Ground state of a quantum graph with one independent loop and nine Dirichlet ends

The wires are AB, BC, BD, CF, DE, EH, FG, FI, GH, IJ, IL, JK, JM, CO, DO, EO, GO, HO, KO, KO, MO, MO of length 1. On each, the Hamiltonian is −d²/dx². At an end marked O, ψ = 0. At the vertices A to M, ψ is continuous and its outgoing slopes add up to zero. Bound the lowest level λ₁.

Bounds are rounded outwards (lower ones down, upper ones up), and the tabulated energies are rounded up. Gaps come from the printed bounds.

The total length is 22, and cutting AB or IL would isolate a part from O, so rearrangement onto an interval with one free end gives λ₁ ≥ π²/1936 ≥ 0.00509.

The torsion function w solves −w″ = 1. Its vertex values, named after the vertices, obey Σ(own − neighbour's)/ℓ = Σℓ/2, summed over a vertex's wires, of lengths ℓ:

2A − 2B = 1
−2A + 6B − 2C − 2D = 3
−2B + 6C − 2F = 3
−2B + 6D − 2E = 3
−2D + 6E − 2H = 3
−2C + 6F − 2G − 2I = 3
−2F + 6G − 2H = 3
−2E − 2G + 6H = 3
−2F + 6I − 2J − 2L = 3
−2I + 6J − 2K − 2M = 3
−2J + 6K = 3
−2I + 2L = 1
−2J + 6M = 3

So (A, B, C, D, E, F, G, H, I, J, K, L, M) = (1508, 1327, 1073, 857, 701, 1349, 865, 703, 1566, 1059, 534, 1747, 534)/362.

wire | ℓ | w, with x from the first end | maximum | ∫w | ∫w²
AB | 1 | 754/181 − x²/2 | 4.166 at A | 3.9991 | 16.01
BC | 1 | 1327/362 − 73x/362 − x²/2 | 3.666 at B | 3.3983 | 11.59
BD | 1 | 1327/362 − 289x/362 − x²/2 | 3.666 at B | 3.0999 | 9.75
CF | 1 | 1073/362 + 457x/362 − x²/2 | 3.727 at F | 3.4286 | 11.81
DE | 1 | 857/362 + 25x/362 − x²/2 | 2.370 at x = 25/362 | 2.2353 | 5.01
EH | 1 | 701/362 + 183x/362 − x²/2 | 2.064 at x = 183/362 | 2.0226 | 4.09
FG | 1 | 1349/362 − 303x/362 − x²/2 | 3.727 at F | 3.1413 | 10.02
FI | 1 | 1349/362 + 199x/181 − x²/2 | 4.326 at I | 4.1096 | 16.92
GH | 1 | 865/362 + 19x/362 − x²/2 | 2.391 at x = 19/362 | 2.2491 | 5.08
IJ | 1 | 783/181 − 163x/181 − x²/2 | 4.326 at I | 3.7090 | 13.92
IL | 1 | 783/181 + x − x²/2 | 4.826 at L | 4.6593 | 21.73
JK | 1 | 1059/362 − 172x/181 − x²/2 | 2.925 at J | 2.2836 | 5.39
JM | 1 | 1059/362 − 172x/181 − x²/2 | 2.925 at J | 2.2836 | 5.39
CO | 1 | 1073/362 − 446x/181 − x²/2 | 2.964 at C | 1.5654 | 3.18
DO | 1 | 857/362 − 338x/181 − x²/2 | 2.367 at D | 1.2670 | 2.07
EO | 1 | 701/362 − 260x/181 − x²/2 | 1.936 at E | 1.0516 | 1.42
GO | 1 | 865/362 − 342x/181 − x²/2 | 2.390 at G | 1.2781 | 2.11
HO | 1 | 703/362 − 261x/181 − x²/2 | 1.942 at H | 1.0543 | 1.43
KO | 1 | 267/181 − 353x/362 − x²/2 | 1.475 at K | 0.8209 | 0.86
KO | 1 | 267/181 − 353x/362 − x²/2 | 1.475 at K | 0.8209 | 0.86
MO | 1 | 267/181 − 353x/362 − x²/2 | 1.475 at M | 0.8209 | 0.86
MO | 1 | 267/181 − 353x/362 − x²/2 | 1.475 at M | 0.8209 | 0.86

For a positive function, the least value of −w″/w is a lower bound (Barta), so λ₁ ≥ 1/max w ≥ 0.2072. As a trial state, w gives λ₁ ≤ ∫w/∫w² ≈ 50.119/150.36, at most 0.3334.

Grounding one more vertex (ψ = 0 there) gives a lowest level of at most λ₂. The new torsion function peaks at 4.570 for A, 4.329 for B, 3.863 for C, 4.590 for D, 4.663 for E, 3.146 for F, 4.034 for G, 4.546 for H, 29/8 for I, 3.929 for J, 4.352 for K, 3.880 for L and 4.352 for M. With F grounded it has A = 667/212, B = 561/212, C = 293/212, D = 405/212, E = 84/53, G = 201/212, H = 285/212, I = 43/22, J = 21/11, K = 25/22, L = 27/11, M = 25/22 and peaks at A, so Barta gives λ₂ ≥ 0.317.

The energy of w is 50.119/150.36 ≈ 0.3333, and its variance is 22/150.36 − 0.3333² ≈ 0.0352. Temple's inequality needs λ₂ above that energy, so 0.317 is of no use with w. Each further step solves −v″ = w and replaces w by v. The table gives its energy and variance, and Temple's bound both with λ₂ ≥ 0.317 and with λ₂ ≥ 0.508, which an exact count of levels proves.

step | upper | variance | lower, with 0.317 | with 0.508 | smaller gap/upper | time so far
1 | 0.3334 | 0.0352 | no bound | 0.1317 | 60% | <1 ms
2 | 0.3157 | 0.00108 | no bound | 0.3100 | 1.8% | 3 ms
3 | 0.3144073 | 9.4159×10⁻⁵ | 0.27809 | 0.31392 | 0.15% | 6 ms
4 | 0.3142488 | 1.51667×10⁻⁵ | 0.308736 | 0.314170 | 0.025% | 9 ms